Order of two Bloch levels at Γ in a tetragonal lattice with space group P4̄2₁c

A particle in the infinite continuum has H = −∇² + V, with

V = −2.5 C₁ + 1.5 C₂ + 2.5 C₃
C₁ = cos x cos z + cos y cos z
C₂ = cos 2x sin z − cos 2y sin z
C₃ = sin x sin y sin 2z

The coordinates are the phases bᵢ·r of the cell's reciprocal basis, so ∇² = ∂x² + ∂y² + 1.5∂z², with energies in units of ħ²b₁²/2m. Reciprocal vectors G = (h, j, l) have integer entries, and |G|² = h² + j² + 1.5l².

At Bloch vector k = (0, 0, 0), sector A is odd under (x, y, z) → (−y + π, −x + π, z + π) and (−x + π, y + π, −z + π). Sector B is even under (−y + π, −x + π, z + π), and odd under (−x + π, y + π, −z + π). Bound their lowest levels, E_A and E_B, and Δ = E_B − E_A.

Bounds are rounded outwards (lower ones down, upper ones up), and each term in a sum's upper bound is rounded up. Percentages and bounds on Δ come from the printed numbers.

Term by term V ≥ −(2.5×2 + 1.5×2 + 2.5×1) = −10.5, and subdividing the cell proves V ≥ v = −5.01.

Sector A has symmetrized waves of kinetic energy 1, 1.5, 2.5, …, of which eight are needed.

function | kinetic energy t | mean square
f₁ = cos x + cos y | 1 | 1
f₂ = cos z | 1.5 | 1/2
f₃ = cos x sin z − cos y sin z | 2.5 | 1/2
f₄ = cos x cos y cos z | 3.5 | 1/8
f₅ = cos 2x cos z + cos 2y cos z | 5.5 | 1/2
f₆ = cos 2x cos y sin z − cos x cos 2y sin z | 6.5 | 1/4
f₇ = cos 3x sin z − cos 3y sin z | 10.5 | 1/2
f₈ = sin 2x sin y sin 2z + sin x sin 2y sin 2z | 11 | 1/4

C₁f₁ = f₂ + 2 f₄ + (1/2) f₅
C₂f₁ = (1/2) f₃ + f₆ + (1/2) f₇
C₃f₁ = (1/2) f₈
Vf₁ = −2.5 f₂ + 0.75 f₃ − 5 f₄ − 1.25 f₅ + 1.5 f₆ + 0.75 f₇ + 1.25 f₈

So f₁ has energy θ = 1, and squared couplings (after normalization) w₂ = 2.5²/2 = 3.125, w₃ = 0.75²/2 = 0.28125, w₄ = 5²/8 = 3.125, w₅ = 1.25²/2 = 0.78125, w₆ = 1.5²/4 = 0.5625, w₇ = 0.75²/2 = 0.28125 and w₈ = 1.25²/4 = 0.390625. W = V − v is nonnegative with mean 5.01 in f₁, so Cauchy–Schwarz gives W ≥ |Wf₁⟩⟨Wf₁|/⟨f₁, Wf₁⟩ (Aronszajn). This rank-one term lifts the lowest level of −∇² + v from −4.01 to at least E, for any E between that and the next level, −3.51, at which Σ w/(t + v − E) ≤ 5.01²/(E + 4.01) − 5.01. At E = −3.58 the left side is 3.125/0.07 + 0.28125/1.07 + 3.125/2.07 + 0.78125/4.07 + 0.5625/5.07 + 0.28125/9.07 + 0.390625/9.57 ≤ 44.643 + 0.263 + 1.510 + 0.192 + 0.111 + 0.032 + 0.041 = 46.792 and the right is at least 53.362, so E_A ≥ −3.58. V averages 0 in f₂, so f₁ + u f₂ has energy (1 − 2.5 u + 0.75 u²)/(1 + 0.5 u²), and u = 1.2 gives E_A ≤ −0.53.

Sector B starts at t = 1, 2, 2.5, …, of which six are needed.

function | t | mean square
g₁ = cos x − cos y | 1 | 1
g₂ = cos x sin z + cos y sin z | 2.5 | 1/2
g₃ = cos 2x cos z − cos 2y cos z | 5.5 | 1/2
g₄ = cos 2x cos y sin z + cos x cos 2y sin z | 6.5 | 1/4
g₅ = cos 3x sin z + cos 3y sin z | 10.5 | 1/2
g₆ = sin 2x sin y sin 2z − sin x sin 2y sin 2z | 11 | 1/4

C₁g₁ = (1/2) g₃
C₂g₁ = (1/2) g₂ − g₄ + (1/2) g₅
C₃g₁ = (1/2) g₆
Vg₁ = 0.75 g₂ − 1.25 g₃ − 1.5 g₄ + 0.75 g₅ + 1.25 g₆

Here θ = 1, and w₂ = 0.75²/2 = 0.28125, w₃ = 1.25²/2 = 0.78125, w₄ = 1.5²/4 = 0.5625, w₅ = 0.75²/2 = 0.28125 and w₆ = 1.25²/4 = 0.390625. Now W has mean 5.01, and E = −3.02 lies between −4.01 and −3.01. The sum is 0.28125/0.51 + 0.78125/3.51 + 0.5625/4.51 + 0.28125/8.51 + 0.390625/9.01 ≤ 0.552 + 0.223 + 0.125 + 0.034 + 0.044 = 0.978, against 5.01²/0.99 − 5.01 ≥ 20.343, so E_B ≥ −3.02. V averages 0 in g₂, so g₁ + u g₂ has energy (1 + 0.75 u + 1.25 u²)/(1 + 0.5 u²), and u = −0.45 gives E_B ≤ 0.84.

So far −2.49 ≤ Δ ≤ 4.42, which leaves the order open. Now let P project on a sector's n functions of least kinetic energy, listed above or not. Ritz's upper bound ignores the rest. Schur's lower bound keeps the couplings to them, but lowers V to −5.01 among them. Aronszajn's lowers W = V + 5.01 ≥ 0 to WP(PWP)⁻¹PW, and also bounds the second level, which Temple's inequality needs.

sector | n | Ritz (upper) | Schur | Aronszajn | Temple | (upper − best lower)/splitting | time
A | 1 | 1.00 | −4.35 | −3.58 | no bound | 262% | 14 ms
A | 3 | −0.58 | −2.80 | −2.25 | no bound | 96% | 11 ms
A | 7 | −1.13 | −1.71 | −1.57 | −2.25 | 25% | 15 ms
A | 16 | −1.348 | −1.431 | −1.423 | −1.586 | 4.3% | 22 ms
A | 37 | −1.4005 | −1.4036 | −1.4034 | −1.4191 | 0.17% | 55 ms
A | 82 | −1.402946 | −1.403019 | −1.403018 | −1.403723 | 0.0041% | 0.2 s
A | 181 | −1.40300942 | −1.40300969 | −1.40300970 | −1.40301429 | 1.5×10⁻⁵% | 0.3 s
B | 1 | 1.00 | −3.02 | −3.02 | no bound | 230% | 16 ms
B | 3 | 0.84 | −0.75 | −0.38 | no bound | 70% | 15 ms
B | 8 | 0.47 | 0.21 | 0.24 | −1.32 | 13% | 16 ms
B | 18 | 0.372 | 0.330 | 0.335 | −0.046 | 2.1% | 22 ms
B | 40 | 0.3481 | 0.3447 | 0.3448 | 0.2775 | 0.19% | 34 ms
B | 89 | 0.345408 | 0.345374 | 0.345374 | 0.344104 | 0.0019% | 85 ms

Hence 1.74838342 ≤ Δ ≤ 1.74841769, and A is lower. Among all the levels at this k (uncertified), E_A is band 2 and E_B is band 7.

First-order perturbation theory gives Δ = 0, missing the splitting. Second order gives 1 − 3.125/0.5 − 0.28125/1.5 − 3.125/2.5 − 0.78125/4.5 − 0.5625/5.5 − 0.28125/9.5 − 0.390625/10 ≈ −7.032 for A, which is provably too low, by about 322% of |Δ|. For B it gives 1 − 0.28125/1.5 − 0.78125/4.5 − 0.5625/5.5 − 0.28125/9.5 − 0.390625/10 ≈ 0.468, which is provably too high, by about 7.0% of |Δ|.

Against E_B ≈ 0.345, at n = 8 the Ritz value, 0.463, is 0.118 too high and the Schur bound, 0.212, is 0.133 too low. The omitted part of the state has mean kinetic energy 10 and mean potential −0.8 (uncertified), where the bound assumes −5.01. Giving every omitted function the least of their kinetic energies, 7, makes the Schur bound −0.150, which multiplies its error by 3.7. Using the floor −10.5 instead makes the Schur bound −3.601, which multiplies its error by 30.